Zero-point energy of FSeBr with the exact kinetic energy

In FSeBr, let ρ₁ and ρ₂ be the vectors from the central Se to F and Br, in units of 1.764 and 2.319 Å, and θ the angle between them. Put uᵢ = 1/|ρᵢ|, zᵢ = 1 − uᵢ and d = cos θ + 0.171. With the commonest isotopes and the centre of mass removed, in cm⁻¹,

H = −0.2852∇₁² − 0.03972∇₂² − (0.2604∇₁ + 0.1981∇₂)² + V₁ + V₂ + (0.2852u₁² + 0.03972u₂²)(64200d² + 32100d³) + W,
V₁ = 298000z₁² − 371000z₁³ + 10000000z₁⁶,
V₂ = 284000z₂² − 420000z₂³ + 20000000z₂⁶,
W = 53000z₁z₂ − 3400z₁u₁d − 1700z₂u₁d.

The potential was fitted to B3LYP/def2-TZVPP gradients near equilibrium, except for the sixth powers, which were added to keep each Vᵢ above most of its quadratic term. The rounded numbers define H. Bound the lowest of its levels E₀ ≤ E₁ ≤ … with zero angular momentum. All claims are about this model, not about experiment.

Bounds, including any figure marked "at least", are rounded outwards (lower ones down, upper ones up), and the coefficients of inequalities in the safe direction. Gaps and percentages come from the printed bounds.

Three steps lead to a solvable operator below H. The term with the sum of gradients is the central Se atom's kinetic energy, which is nonnegative and is dropped. By Sturm's theorem V₁ ≥ 239000z₁² and V₂ ≥ 229000z₂². And completing squares, 53000z₁z₂ ≥ −16400z₁² − 42900z₂², −3400z₁u₁d ≥ −4610z₁² − 2200·0.2852u₁²d² and −1700z₂u₁d ≥ −1160z₂² − 2200·0.2852u₁²d²; the bend on the other bond is lowered by the same 4400d², to match.

At zero angular momentum ψ depends only on the lengths ρᵢ and on c = cos θ, and on ρ₁ρ₂ψ each −∇ᵢ² acts as −∂²/∂ρᵢ² + uᵢ²L², with L² = −∂_c(1 − c²)∂_c. What is left therefore separates, since both bonds see the same angular operator L² + 59800d² + 32100d³. Its lowest levels λ are at least 239.94, 719.39 and 1196.39, as found in Legendre polynomials with the potential among high degrees replaced by its minimum.

Each bond is then a Kratzer problem k(−∂²/∂ρ² + λu²) + Dz², with levels D(1 − g/n²) for g = D/k and n = v + ½ + √(g + λ + ¼), v = 0, 1, …. For Se–F, k = 0.2852 and D = 239000 − 16400 − 4610 = 217990, so g ≈ 764341 and the lowest has n − √g ≈ 0.637356 and an energy of at least 317.49. For Se–Br, k = 0.03972 and D = 229000 − 42900 − 1160 = 184940, so g ≈ 4656090 and the lowest has n − √g ≈ 0.555656 and an energy of at least 95.21. Adding the two bonds' energies at the same λ, for quanta (v₁, v₂, angular), gives E₀ ≥ 412.7 from (0, 0, 0), E₁ ≥ 568.05 from (0, 0, 1), E₂ ≥ 583.86 from (0, 1, 0) and E₃ ≥ 722.45 from (0, 0, 2) (200 ms).

That bound on E₀ is 150.9 under the best upper bound below, or 27% of E₀. In the best trial state below (uncertified), the central atom's kinetic energy accounts for 75.7 of it, the lowered stretching curves for 45.7 and the cross terms for 24.8; the other 4.7 is gained by relaxing the state.

Temple's inequality needs a bound on E₁ above E₀ ≈ 563.6, and 568.05 leaves a margin of only 4.5. Call the separable operator H₀. The levels of H₀ + t(H − H₀) rise with t, so a lower bound at one t holds at all larger t, and for H. If at some t a level's Ritz value is under the known bound on the next, Lehmann's method bounds that level and all lower ones from below. Starting from the separable state (0, 0, 2), with 520 functions (28 s):

t | known | Ritz value of the level beneath, at this t | new bounds
0.46 | E₃ ≥ 722.45 | 716.3 | E₂ ≥ 716.3
0.8 | E₂ ≥ 716.3 | 707.2 | E₁ ≥ 707.1

Now take ρ₁^920.2 exp(−919ρ₁) ρ₂^1897.2 exp(−1896ρ₂) (1 − cos θ)^124(1 + cos θ)^88 times a polynomial in ρ₁, ρ₂ and cos θ. All integrals are rational multiples of its norm (4.2 s). The Ritz energy ε is an upper bound, and with E₁ ≥ 707.1 and the variance σ², Temple's lower bound is ε − σ²/(707.1 − ε), provided that the denominator is positive.

degree | functions | ε | σ² | Temple's bound | gap/E₀
0 | 1 | 569 | 3066 | 546 | 4.1%
2 | 10 | 563.8 | 297.0 | 561.7 | 0.37%
4 | 35 | 563.558 | 11.09 | 563.480 | 0.014%
6 | 84 | 563.5510 | 0.2935 | 563.5488 | 0.00039%
8 | 165 | 563.550791 | 0.007478 | 563.550738 | 9.4×10⁻⁶%
10 | 286 | 563.550788 | 0.0002383 | 563.550785 | 5.3×10⁻⁷%

So 563.550785 ≤ E₀ ≤ 563.550788 for FSeBr. The harmonic frequencies of this H are 647.80, 304.43 and 178.01, and half their sum, 565.12, is too high by at least 1.5. The best state has ⟨z₁⟩ = 0.00228, ⟨z₂⟩ = 0.000940 and ⟨d⟩ = −0.0016, uncertified.

Gaps and ratios use the printed bounds unless stated. Intermediate decimals and uncertified values are each rounded from full precision. The final lower bound is the row of degree 10.